CO¹³⁺ at a bond length of 1.5, 4fδ state: a lower bound for an excited state, by cutting at its nodes

An electron moves around two fixed nuclei on the z axis: A, of charge 8, at z = −0.75, and B, of charge 6, at z = 0.75. Its distances are a from A and b from B. In atomic units, without the constant Coulomb energy between A and B,
  H = −∇²/2 + V, with V = −8/a − 6/b.
Use the prolate spheroidal coordinates λ = 2(a + b)/3 and μ = 2(a − b)/3, and let p = λ² − μ², so that λ ≥ 1, −1 ≤ μ ≤ 1 and V = 8μ/(3p) − 56λ/(3p). The eigenfunctions with angular momentum 2 about the axis can be taken to be (x + iy)² times a function of λ times a function of μ. E is the energy of the one with no nodes in λ and one node in μ, named here by its united-atom limit. Numerically, E ≈ −5.69567 (computed). The task is to prove E ≥ −5.71 without a basis set.

With the factor (x + iy)² taken out, 1.125p(H + 5.71) acts as the sum of
  L = −(λ² − 1)∂²/∂λ² − 6λ∂/∂λ + 6.42375λ² − 21λ and
  M = −(1 − μ²)∂²/∂μ² + 6μ∂/∂μ + 3μ − 6.42375μ².
Let F be L's eigenvalue with no nodes, and G be M's with one node. If −5.71 is replaced by a higher energy, F + G falls, because p > 0, and it vanishes at E. So the claim is that F + G ≥ 0. Numerically F ≈ −3.7993 and G ≈ 3.8527, so the two lower bounds can afford to lose 0.0534 between them.

To bound an eigenvalue with n nodes, cut the range at any n points. Vanishing there is n conditions, so by the min–max principle the eigenvalue is at least the lowest of the pieces' own lowest eigenvalues, for functions that vanish at the cuts. Nothing is lost if the cuts are at the true nodes. By Barta's inequality, a piece's lowest eigenvalue is at least the infimum of w = Lφ/φ, or Mφ/φ, for any smooth φ that is positive inside it. Take φ to be exp(−S) times a factor that vanishes at the cuts, with separate coefficients in S on each piece. Each round works on one variable, and first tries moving its cuts, if any are free to move. If there are none, or that wins back too little of the loss, it adds a term instead. The terms to try are drawn at random from a short list, with some constants sized from the computed mean of λ. They are judged by the total over the pieces, since moving the cuts can share out a gain. Optimized values are only computed. The losses come from the printed numbers, as does the final percentage, which is rounded up.

λ needs no cut.
On λ ≥ 1, with φ = exp(−αλ),
  w = −α²(λ² − 1) + (6α − 21)λ + 6.42375λ².
The best choice is α ≈ 2.05, for which inf w ≈ −4.32.

First cut μ at the node of the united atom's spherical harmonic, μ = 0.
On −1 ≤ μ ≤ 0, with φ = −μ exp(−αμ),
  w = 2α(1 − μ²)/μ + 6 − α²(1 − μ²) + (3 − 6α)μ − 6.42375μ².
The best choice is α ≈ 0.000, for which inf w ≈ −3.4.
On 0 ≤ μ ≤ 1, with φ = μ exp(−αμ),
  w = 2α(1 − μ²)/μ + 6 − α²(1 − μ²) + (3 − 6α)μ − 6.42375μ².
The best choice is α ≈ 0.000, for which inf w ≈ 2.6.

Round 1. The bounds lose 0.52 on F and 7.3 on G, so work on G. The lowest piece is −1 ≤ μ ≤ 0. A piece's level rises as it shrinks, so adjust the cut numerically, towards equal bounds. Rounded, the new cut is at μ = −0.12, and inf w on the pieces is −0.4 and −0.3.

Round 2. The bounds lose 0.52 on F and 4.3 on G, so work on G. An attempt to move the cut gains little. The piece whose bound is furthest below its own computed level is −0.12 ≤ μ ≤ 1, where the best S is about 0.366μ, for which w is 6.0, 5.7, 5.0, 2.9 and 0.9 at μ = −0.1, 0.2, 0.4, 0.7 and 0.9. Try another term in S:
  term | inf w on each piece
  μ⁴ | 2.70, 3.33
  μ³ | 2.96, 3.66
  μ⁶ | 2.26, 2.75
Keep μ³, which has the highest total, so that S = αμ + βμ³.

Round 3. The bounds lose 0.52 on F and 0.89 on G, so work on G. The lowest piece is −1 ≤ μ ≤ −0.12. A piece's level rises as it shrinks, so adjust the cut numerically, towards equal bounds. Rounded, the new cut is at μ = −0.144, and inf w on the pieces is 3.33 and 3.33.

Round 4. The bounds lose 0.52 on F and 0.52 on G, so work on G. An attempt to move the cut gains little. The piece whose bound is furthest below its own computed level is −0.144 ≤ μ ≤ 1, where the best S is about 0.4661μ − 0.4μ³, for which w is 6.74, 5.03, 3.90, 3.43 and 4.76 at μ = −0.1, 0.2, 0.4, 0.7 and 0.9. Try another term in S:
  term | inf w on each piece
  1/(2 + μ) | 3.337, 3.995
  μ² | 3.600, 4.008
  1/(2 − μ) | 3.595, 3.841
Keep μ², which has the highest total, so that S = αμ + βμ³ + γμ².

Round 5. The bounds lose 0.52 on F and 0.25 on G, so work on F. The best S is about 2.05λ, for which w is −2.68, −4.03, −3.40, 17.61 and 135.78 at λ = 1.1, 1.6, 2.6, 5.1 and 9.9. Try another term in S:
  term | inf w
  λ³ | not tried, as it would send w to −∞ for large λ
  1/(1 + λ) | −3.857
  ln(3 + λ) | −4.049
  ln(λ) | −3.880
  1/(3 + λ) | −3.856
Keep 1/(3 + λ), so that S = αλ + β/(3 + λ).

Round 6. The bounds lose 0.057 on F and 0.25 on G, so work on G. The lowest piece is −1 ≤ μ ≤ −0.144. A piece's level rises as it shrinks, so adjust the cut numerically, towards equal bounds. Rounded, the new cut is at μ = −0.16222, and inf w on the pieces is 3.8497 and 3.8498.

Round 7. The bounds lose 0.057 on F and 0.0030 on G, so work on F. The best S is about 2.483λ + 9.96/(3 + λ), for which w is −3.540, −3.835, −3.750, −3.662 and −3.081 at λ = 1.1, 1.6, 2.6, 5.1 and 9.9. Try another term in S:
  term | inf w
  ln(1 + λ) | −3.8555
  ln(3 + λ) | −3.8076
  λ² | not tried, as it would send w to −∞ for large λ
Keep ln(3 + λ), so that S = αλ + β/(3 + λ) + γ ln(3 + λ).

The bounds are now about −3.8076 and 3.8497, whose sum is safely positive. So it is enough to prove F ≥ −3.83 and G ≥ 3.83. On each piece, try subsets of the terms, and keep the fewest that leave room for rounding. Round their coefficients one at a time, optimizing the rest again. With these rounded coefficients, each piece's inequality is one for a polynomial on an interval, and is proved by Bernstein subdivision:
  λ ≥ 1: φ = exp(−S) with S = 2.126λ + 21/(3 + λ) + 4 ln(3 + λ) gives w ≥ −3.83
  −1 ≤ μ ≤ −0.16222: φ = (−0.16222 − μ) exp(−S) with S = 0.378μ − 0.04μ³ − 0.38μ² gives w ≥ 3.83
  −0.16222 ≤ μ ≤ 1: φ = (0.16222 + μ) exp(−S) with S = 0.39μ − 0.38μ² gives w ≥ 3.83
Hence F + G ≥ 0, and E ≥ −5.71, which is within 0.26% of the computed E.